Order of two Bloch levels at X in a rectangular lattice with plane group pm

A particle in the infinite continuum has H = −∇² + V, with

V = −0.6 C₁ − 0.3 C₂ − 0.6 C₃
C₁ = cos x
C₂ = sin y
C₃ = cos x cos y

The coordinates are the phases bᵢ·r of the cell's reciprocal basis, so ∇² = ∂x² + 2∂y², with energies in units of ħ²b₁²/2m. Reciprocal vectors G = (h, j) have integer entries, and |G|² = h² + 2j².

At Bloch vector k = (1/2, 0), sector A is even under (x, y) → (−x, y). Sector B is odd under (−x, y). Bound their lowest levels, E_A and E_B, and Δ = E_B − E_A.

Bounds are rounded outwards (lower ones down, upper ones up). Percentages, and bounds on Δ for this V, come from the printed numbers.

Term by term V ≥ −(0.6×1 + 0.3×1 + 0.6×1) = −1.5, and subdividing the cell proves V ≥ v = −1.28.

Sector A has symmetrized waves of kinetic energy 0.25, 2.25, 2.25, …, of which eight are needed.

function | kinetic energy t | mean square
f₁ = cos(x/2) | 0.25 | 1/2
f₂ = cos(3x/2) | 2.25 | 1/2
f₃ = cos(x/2) cos y | 2.25 | 1/4
f₄ = cos(x/2) sin y | 2.25 | 1/4
f₅ = cos(3x/2) cos y | 4.25 | 1/4
f₆ = cos(3x/2) sin y | 4.25 | 1/4
f₇ = cos(5x/2) | 6.25 | 1/2
f₈ = cos(5x/2) cos y | 8.25 | 1/4

C₁f₁ = (1/2) f₁ + (1/2) f₂
C₂f₁ = f₄
C₃f₁ = (1/2) f₃ + (1/2) f₅
Vf₁ = −0.3 f₁ − 0.3 f₂ − 0.3 f₃ − 0.3 f₄ − 0.3 f₅
C₁f₂ = (1/2) f₁ + (1/2) f₇
C₂f₂ = f₆
C₃f₂ = (1/2) f₃ + (1/2) f₈
Vf₂ = −0.3 f₁ − 0.3 f₃ − 0.3 f₆ − 0.3 f₇ − 0.3 f₈

So f₁ has energy θ = 0.25 − 0.3 = −0.05, and squared couplings (after normalization) w₂ = 0.3² = 0.09, w₃ = 0.3²/2 = 0.045, w₄ = 0.3²/2 = 0.045 and w₅ = 0.3²/2 = 0.045. Orthogonal to f₁ and f₂, H ≥ t + v ≥ 2.25 − 1.28 = 0.97. So E = −0.191 is a lower bound if the Schur complement of H − E on f₁ and f₂ is nonnegative. Each other function lowers that by at most the product of its couplings over t + v − E, which leaves 1/2 × [[a, b], [b, c]], with
a = 0.141 − 0.09/1.161 − 0.045/3.161 ≥ 0.0492
c = 2.441 − 0.045/1.161 − 0.045/3.161 − 0.09/5.161 − 0.045/7.161 ≥ 2.3642
|b| = |−0.3 − 0.045/1.161| ≤ 0.3388
As a > 0 and ac ≥ b², E_A ≥ −0.191. From above, f₁ + u f₂ has energy (−0.05 − 0.6 u + 2.25 u²)/(1 + u²), and u = 0.13 gives E_A ≤ −0.088.

Sector B starts at t = 0.25, 2.25, 2.25, …, of which eight are needed.

function | t | mean square
g₁ = sin(x/2) | 0.25 | 1/2
g₂ = sin(3x/2) | 2.25 | 1/2
g₃ = sin(x/2) sin y | 2.25 | 1/4
g₄ = sin(x/2) cos y | 2.25 | 1/4
g₅ = sin(3x/2) sin y | 4.25 | 1/4
g₆ = sin(3x/2) cos y | 4.25 | 1/4
g₇ = sin(5x/2) | 6.25 | 1/2
g₈ = sin(5x/2) cos y | 8.25 | 1/4

C₁g₁ = −(1/2) g₁ + (1/2) g₂
C₂g₁ = g₃
C₃g₁ = −(1/2) g₄ + (1/2) g₆
Vg₁ = 0.3 g₁ − 0.3 g₂ − 0.3 g₃ + 0.3 g₄ − 0.3 g₆
C₁g₂ = (1/2) g₁ + (1/2) g₇
C₂g₂ = g₅
C₃g₂ = (1/2) g₄ + (1/2) g₈
Vg₂ = −0.3 g₁ − 0.3 g₄ − 0.3 g₅ − 0.3 g₇ − 0.3 g₈

Here θ = 0.25 + 0.3 = 0.55, and w₂ = 0.3² = 0.09, w₃ = 0.3²/2 = 0.045, w₄ = 0.3²/2 = 0.045 and w₆ = 0.3²/2 = 0.045. Keeping g₁ and g₂, with E = 0.356 below 2.25 − 1.28:
a = 0.194 − 0.09/0.614 − 0.045/2.614 ≥ 0.0302
c = 1.894 − 0.045/0.614 − 0.045/2.614 − 0.09/4.614 − 0.045/6.614 ≥ 1.7771
|b| = |−0.3 + 0.045/0.614| ≤ 0.2268
As a > 0 and ac ≥ b², E_B ≥ 0.356. From above, g₁ + u g₂ has energy (0.55 − 0.6 u + 2.25 u²)/(1 + u²), and u = 0.17 gives E_B ≤ 0.499.

So far 0.444 ≤ Δ ≤ 0.69, which already puts A lower. Now let P project on a sector's n functions of least kinetic energy, listed above or not. Ritz's upper bound ignores the rest. Schur's lower bound keeps the couplings to them, but lowers V to −1.28 among them. Aronszajn's lowers W = V + 1.28 ≥ 0 to WP(PWP)⁻¹PW, and also bounds the second level, which Temple's inequality needs.

sector | n | Ritz (upper) | Schur | Aronszajn | Temple | (upper − best lower)/splitting | time
A | 1 | −0.05 | −0.22 | −0.20 | −0.28 | 25% | 3 ms
A | 4 | −0.136 | −0.158 | −0.156 | −0.171 | 3.3% | 3 ms
A | 11 | −0.15184 | −0.15196 | −0.15195 | −0.15236 | 0.018% | 3 ms
A | 25 | −0.15194020 | −0.15194023 | −0.15194023 | −0.15194037 | 5.0×10⁻⁶% | 4 ms
B | 1 | 0.55 | 0.27 | 0.30 | 0.01 | 41% | 3 ms
B | 4 | 0.463 | 0.447 | 0.447 | 0.437 | 2.6% | 3 ms
B | 11 | 0.452071 | 0.451986 | 0.451987 | 0.451618 | 0.014% | 2 ms
B | 25 | 0.45199707 | 0.45199705 | 0.45199705 | 0.45199690 | 3.3×10⁻⁶% | 3 ms

Hence 0.60393725 ≤ Δ ≤ 0.60393730, and A is lower. Among all the levels at this k (uncertified), E_A is band 1 and E_B is band 2.

First-order perturbation theory gives Δ = 0.6. Second order gives −0.05 − 0.18/2 − 0.045/4 ≈ −0.15125 for A, which is provably too high, by about 0.11% of |Δ|. For B it gives 0.55 − 0.18/2 − 0.045/4 ≈ 0.44875, which is provably too low, by about 0.54% of |Δ|.

By Hellmann–Feynman, ⟨C⟩ is a level's slope in that term's amplitude. The means in the converged states are uncertified, and the last column is proved.

term | mean in f₁ | in state A | in g₁ | in state B | Δ without the term
C₁ | 1/2 | 0.63 | −1/2 | −0.33 | [−0.000001, 0.000001]
C₂ | 0 | 0.14 | 0 | 0.14 | [0.604, 0.605]
C₃ | 0 | 0.14 | 0 | 0.08 | [0.586, 0.587]